Young-diagram inequalities for an SU(4) strip with three sites, one triangle and one square per cell

For each n ∈ ℤ, the sites aₙ, bₙ and cₙ have four states (colours), P swaps two sites, and

H = Σₙ [3 [P(aₙ, bₙ) + P(aₙ, cₙ) + P(bₙ, cₙ)] + 4 [P(aₙ, aₙ₊₁) + P(bₙ, bₙ₊₁)]].

Bound the ground-state energy per cell, e, in exact rationals.

Bounds and percentage ranges are rounded outwards (lower ends down, upper ends up), but values after ≈ are rounded to the nearest. The gap and percentages come from the printed bounds.

Averaged over n, let x = ⟨P(aₙ, bₙ)⟩, y = ⟨P(aₙ, cₙ) + P(bₙ, cₙ)⟩/2 and z = ⟨P(aₙ, aₙ₊₁) + P(bₙ, bₙ₊₁)⟩/2, so that e = 3x + 6y + 8z. A block here is two groups of sites, with one coupling inside each and one between them. The sum P(A) of all swaps in a group equals Σ(column − row) over the boxes of its Young diagram, which has at most four rows and is written by row lengths. The swaps across are P(A; B) = P(A ∪ B) − P(A) − P(B), and α⊗β → γ gives the diagrams of A, B and A ∪ B. A block's lowest level, averaged over its images under the lattice's symmetries, is a linear inequality on the means, and a linear program combines these.

Single bonds give x ≥ −1, y ≥ −1 and z ≥ −1, so e ≥ −3 − 6 − 8 = −17. Such blocks of three or four gain nothing in x, y and z alone.

Blocks of up to five sites:
- 2P(a₁, b₁; c₁) − P(a₁, b₁) is least for [11]⊗[1] → [111], at 2(−3 + 1) − (−1) = −3, tied with [2]⊗[1] → [21], so −x + 4y ≥ −3.
- P(a₁, b₂, c₂, a₃; a₂) is least for [211]⊗[1] → [2111], at −5 + 2 = −3, so x + y + 2z ≥ −3 (the last optimum had −4).
Then e = (3/5)(−x + 4y) + (18/5)(x + y + 2z) + (4/5)z ≥ −9/5 − 54/5 − 4/5 = −67/5 = −13.4. An optimal point is x = −1/5, y = −4/5, z = −1. Such blocks of six gain nothing in x, y and z alone.

Bring in the uncoupled p = ⟨P(aₙ, cₙ₊₁) + P(bₙ, cₙ₊₁) + P(cₙ, aₙ₊₁) + P(cₙ, bₙ₊₁)⟩/4, which must cancel in the end:
- P(b₁, c₁, a₂, c₂; a₁, b₂) is least for [211]⊗[2] → [2211], at −5 + 2 − 1 = −4, tied with [22]⊗[11] → [2211], [22]⊗[2] → [222] and [31]⊗[11] → [3111], so x + y + z + p ≥ −2.
- 2P(c₁, a₂; a₁) − P(c₁, a₂) is least for [11]⊗[1] → [111], at 2(−3 + 1) − (−1) = −3, tied with [2]⊗[1] → [21], so 2y + 2z − p ≥ −3.
Then e = (3/2)(x + y + 2z) + (3/2)(x + y + z + p) + (3/2)(2y + 2z − p) + (1/2)z ≥ −9/2 − 3 − 9/2 − 1/2 = −25/2 = −12.5. An optimal point is x = −1/2, y = −1/2, z = −1, p = 0.

Bring in the uncoupled q = ⟨P(aₙ, bₙ₊₁) + P(bₙ, aₙ₊₁)⟩/2 and r = ⟨P(aₙ, aₙ₊₂) + P(bₙ, bₙ₊₂)⟩/2, which must cancel in the end:
- 4P(a₁, b₂, c₂, a₃; a₂) − P(a₁, b₂, c₂, a₃) is least for [211]⊗[1] → [2111], at 4(−5 + 2) − (−2) = −10, tied with [31]⊗[1] → [311] and [4]⊗[1] → [41], so 4x + 3y + 8z − 2p − 2q − r ≥ −10.
- P(b₁, c₁, a₂, a₃; a₁, b₂) is least for [211]⊗[2] → [2211], at −5 + 2 − 1 = −4, tied with [22]⊗[11] → [2211], [22]⊗[2] → [222] and [31]⊗[11] → [3111], so 2x + y + 2z + p + q + r ≥ −4.
- 3P(a₁, c₂, a₃; a₂) − P(a₁, c₂, a₃) is least for [111]⊗[1] → [1111], at 3(−6 + 3) − (−3) = −6, tied with [21]⊗[1] → [211] and [3]⊗[1] → [31], so 3y + 6z − 2p − r ≥ −6.
- P(a₁, a₃) is ±1, so r ≥ −1.
Then e = (47/25)(x + y + z + p) + (7/50)(4x + 3y + 8z − 2p − 2q − r) + (7/25)(2x + y + 2z + p + q + r) + (6/5)(2y + 2z − p) + (17/50)(3y + 6z − 2p − r) + (1/5)r ≥ −94/25 − 7/5 − 28/25 − 18/5 − 51/25 − 1/5 = −303/25 = −12.12. An optimal point is x = −11/25, y = −17/25, z = −21/25, p = −1/25, q = 7/25, r = −1.

All two-group blocks of up to six among seven consecutive sites (ordered a₁, b₁, c₁, a₂, …), with 10 unknowns, give e ≥ −1290/107 ≈ −12.0561 from 8 inequalities, a separate certificate that is not printed. The uncoupled p, q and r were picked with hindsight, by trying subsets of the means in this program's certificate.

From above, take products of antisymmetrized blocks. A swap is −1 inside one, and between blocks its mean is the chance of equal colours. Periods of 1, 2, 3 and 4 cells were searched.
- Single sites, repeated every two cells: give colour 1 to a₁, b₂, colour 2 to b₁, a₂ and colour 3 to c₁, c₂. Then x = 0, y = 0 and z = 0, so e ≤ 0.
- Pairs, repeated every three cells: antisymmetrize a₁c₁ in colours {1, 2}, b₁b₂ in colours {3, 4}, a₂a₃ in colours {3, 4} and b₃c₃ in colours {1, 2}; give colour 1 to c₂. Then x = (2×0 + 1/2)/3 = 1/6, y = (4×0 − 2×1)/6 = −1/3 and z = (4×0 − 2×1)/6 = −1/3, so e ≤ −25/6 ≈ −4.1667.
- Up to four sites, repeated every two cells: antisymmetrize a₁b₁c₁ in colours {1, 2, 3} and a₂b₂c₂ in colours {1, 2, 4}. Then x = −1, y = −1 and z = 2/9, so e ≤ −65/9 ≈ −7.2222.

Numerically, weighted clusters of 8 sites certify e ≥ −11.278 (1 s for the best cluster tried), and a matrix-product state of bond dimension 32 certifies e ≤ −9.399 (16 s). The gap between the rational bounds −1290/107 (from all two-group blocks) and −65/9 is 4.834, about 35% of the best upper bound's depth below the infinite-temperature energy of 4.25. By the numerical bounds, the rational lower bound's own error is 16 to 55% of that gap.

The matrix-product state has x = −0.770, y = −0.876, z = −0.229, p = 0.216, q = 0.213 and r = 0.241 (uncertified).

With coupling J on the z bonds, e = 3x + 6y + 2Jz. Leaving out the uncoupled pairs, the inequalities above give:

J | optimal x, y, z | e ≥
0 to 18/5 | −1, −1, −1/2 | −9 − J
18/5 to 12 | −1/5, −4/5, −1 | −27/5 − 2J